Whole electrons as constraints: dicyanoacetylene (C₄N₂) as the C1–N1 bond stretches, (8e, 8o)

The model geometry is linear, with these bond lengths in Å: C1–N1, C4–N2 1.15; C1–C2, C3–C4 1.36; C2–C3 1.22. From there C1–N1 is set to r = 1.15, 2.3, 2.9 and 3.7 Å, the pieces moving rigidly. At each point H is the Coulomb Hamiltonian of 8 electrons in the 8 active orbitals of a ¹A₁ CASSCF/6-31G solution, with 15 inner orbitals (11 a₁, 2 b₁, 2 b₂) kept full. This finite model is defined by its integrals in double precision, and its lower bounds say nothing about the continuum.

The active orbitals are rotated to diagonalize their Löwdin population on one side of the bond, A (N1), assigned to A if that exceeds ½, and made natural within each side. At 3.7 Å, A has orbitals 1, 2 and 3 of these (C2v labels):
1 (b₁): N1 2pπ
2 (b₂): N1 2pπ
3 (a₁): N1 2pσ
4 (a₁): σ(C1–C2); C2 2p 34%, C1 2s 31%, C2 2s 17%
5 (a₁): σ on C1; C1 2p 49%, C1 2s 48%
6 (b₁): π on C1; C1 2p 87%, C3 2p 11%
7 (b₂): π on C1; C1 2p 87%, C3 2p 11%
8 (a₁): σ*(C1–C2); C1 2p 32%, C2 2s 28%, C2 2p 20%

E(r) is H's lowest singlet eigenvalue, in millihartree (mEh) from −260.301 hartree, and the stretching energy is E(3.7 Å) − E(1.15 Å). Do the density-matrix lower bounds share out fractions of an electron, and what does it buy to forbid that?

Energy bounds are rounded outwards (lower ones down, upper ones up). The gaps and percentages that follow come from the printed numbers.

⟨H⟩ is linear in the one- and two-electron density matrices (the moments), so its minimum under conditions that every state obeys is a lower bound, here certified in interval arithmetic. The minimizing moments are called the optimum. With annihilators a, occupations n = a†a and their total N, ⟨B†B⟩ ≥ 0 for any linear combination B of monomials aa (D), a†a† (Q) or a†a (G). For aaa (T1) or a†aa (T2), the three-electron terms cancel in ⟨B†B + BB†⟩ ≥ 0. The moments are spin-invariant, and obey the sum rules ⟨X(N − 8)⟩ = ⟨XS_z⟩ = 0 for X = 1 or a†a.

A count K, meaning a sum of occupations with integer coefficients, has integer eigenvalues, so ⟨(K − j)(K − j − 1)⟩ ≥ 0 for every whole j. This cut is linear in the moments. It says that if ⟨K⟩ has the fractional part f, then K's variance is at least f(1 − f), where G only asks for 0.

Full CI gives a numerically exact trial state Ψ, and a stretching energy of 297.881 mEh. Each lower bound below is followed by its gap to the trial energy, as a share of that. N_A counts the active electrons on A, and is listed by its mean and variance (rounded and uncertified).
r | E ≤ | N_A in Ψ | E ≥ by DQG | its N_A | E ≥ by DQG+T1+T2 | its N_A
1.15 Å | 0.491 | 3.093, 0.818 | −12.67 (4.4%) | 3.095, 0.782 | −0.477 (0.32%) | 3.093, 0.810
2.3 Å | 281.703 | 2.981, 0.113 | 260.9 (7.0%) | 2.978, 0.117 | 280.118 (0.53%) | 2.982, 0.114
2.9 Å | 296.429 | 2.994, 0.015 | 289.03 (2.5%) | 2.984, 0.021 | 296.292 (0.046%) | 2.994, 0.016
3.7 Å | 298.372 | 2.999, 0.001 | 294.94 (1.2%) | 2.997, 0.002 | 298.343 (0.0097%) | 2.999, 0.001
At 3.7 Å neither optimum clearly breaks the cut for N_A, but other counts can still be too sharp.

At 3.7 Å, Ψ has the leading weights |11121110⟩ 0.991, |11101112⟩ 0.0035, |11111111⟩ 0.0029, |11022110⟩ 0.00072 (digits are occupations), and the mean occupations 1.00, 1.00, 1.00, 1.99, 1.00, 1.00, 1.00, 0.01. The DQG optimum has 1.00, 1.00, 1.00, 1.98, 1.01, 1.00, 1.00, 0.01. A search over coefficients 0 and ±1 now adds, at first one at a time, cuts that are violated by over 0.001 (n with no arrow counts both spins). Each line describes the optimum under the cuts above it, only the first few are shown, and a sum marked ≈ was taken before rounding. From DQG, each line's cut is the best of up to six tried.

From DQG, where E ≥ 294.94:
K = n₁ + n₂ + n₃ + n₆ + n₇ − n₈↑ has the mean 4.9843 and the variance 0.0112, below 0.9843×0.0157 = 0.0155 (in Ψ, 4.9937 and 0.0067). Imposing ⟨(K − 4)(K − 5)⟩ ≥ 0 gives E ≥ 295.00, with 1.7% of the gap closed.
K = n₁ + n₃↑ + n₄↑ + n₈↑ − n₄↓ − n₈↓ has the mean 1.4991 and the variance 0.2460, below 0.4991×0.5009 = 0.2500 (in Ψ, 1.4997 and 0.2559). Imposing ⟨(K − 1)(K − 2)⟩ ≥ 0 gains next to nothing.
K = n₁↑ + n₂↑ + n₃↑ + n₄↓ + n₅↑ + n₆↑ + n₇↑ − n₂↓ − n₃↓ − n₄↑ − n₅↓ − n₆↓ − n₇↓ has the mean 0.5002 and the variance 0.2438, below 0.5002×0.4998 = 0.2500 (in Ψ, 0.5000 and 0.2665). Imposing ⟨K(K − 1)⟩ ≥ 0 gains next to nothing.
K = n₁↑ + n₂↑ + n₃↑ + n₄↓ + n₅↑ + n₆↑ + n₇↑ − n₁↓ − n₃↓ − n₄↑ − n₅↓ − n₆↓ − n₇↓ has the mean 0.500 and the variance 0.238, below 0.500×0.500 = 0.250 (in Ψ, 0.500 and 0.267). Imposing ⟨K(K − 1)⟩ ≥ 0 gives E ≥ 295.04, with 2.9% of the gap closed so far.

At 2.3 Å, the orbitals are 1 [N1 2pπ, b₁], 2 [N1 2pπ, b₂], 3 [N1 2pσ, a₁], 4 [σ(C1–C2), a₁], 5 [σ on C1, a₁], 6 [π on C1, b₁], 7 [π on C1, b₂] and 8 [σ*(C1–C2), a₁], with the first 3 on A. Ψ has the leading weights |11121110⟩ 0.861, |11022110⟩ 0.059, |11220110⟩ 0.030, |12022100⟩ 0.0085, and the mean occupations 1.01, 1.01, 0.96, 1.99, 1.05, 0.99, 0.99, 0.01. The DQG optimum has 1.04, 1.04, 0.90, 1.98, 1.12, 0.95, 0.95, 0.02.

From DQG, where E ≥ 260.9:
K = n₁ + n₂ + n₆ + n₇ − n₃ − n₅ − n₈ has the mean 1.941 and the variance 0.026, below 0.941×0.059 = 0.056 (in Ψ, 1.986 and 0.038). Imposing ⟨(K − 1)(K − 2)⟩ ≥ 0 gains next to nothing.
K = n₃ + n₄↑ + n₅ + n₈ has the mean 3.027 and the variance 0.013, below 0.027×0.973 = 0.026 (in Ψ, 3.007 and 0.010). Imposing ⟨(K − 3)(K − 4)⟩ ≥ 0 gives E ≥ 261.0, with 0.5% of the gap closed so far.
K = n₄↑ + n₅↑ + n₈↑ − n₄↓ − n₈↓ has the mean 0.5601 and the variance 0.2442, below 0.5601×0.4399 = 0.2464 (in Ψ, 0.5229 and 0.2603). Imposing ⟨K(K − 1)⟩ ≥ 0 gives E ≥ 261.1, with 1.0% of the gap closed so far.

The lower bounds after up to 45 such cuts each (at most 12 a round), with the share of each gap that the cut for N_A alone closes, and that all of them close (– if the search found none violated by over 0.001 at the start, or there was no gap):
r | DQG and cuts | N_A alone | all cuts | DQG+T1+T2 and cuts | N_A alone | all cuts
1.15 Å | −12.64 (4.4%) | – | 0.2% | −0.477 (0.32%) | – | –
2.3 Å | 261.1 (6.9%) | – | 1.0% | 280.118 (0.53%) | – | –
2.9 Å | 289.17 (2.4%) | – | 1.9% | 296.292 (0.046%) | – | –
3.7 Å | 295.18 (1.1%) | – | 7.0% | 298.343 (0.0097%) | – | –

At 3.7 Å, DQG with cuts (8.1 s, the whole search included) is still looser than DQG+T1+T2 without (2.5 s). In this orbital space the stretching energy is at least 294.94 − 0.491 = 294.449 mEh by DQG, and at least 298.343 − 0.491 = 297.852 by DQG+T1+T2.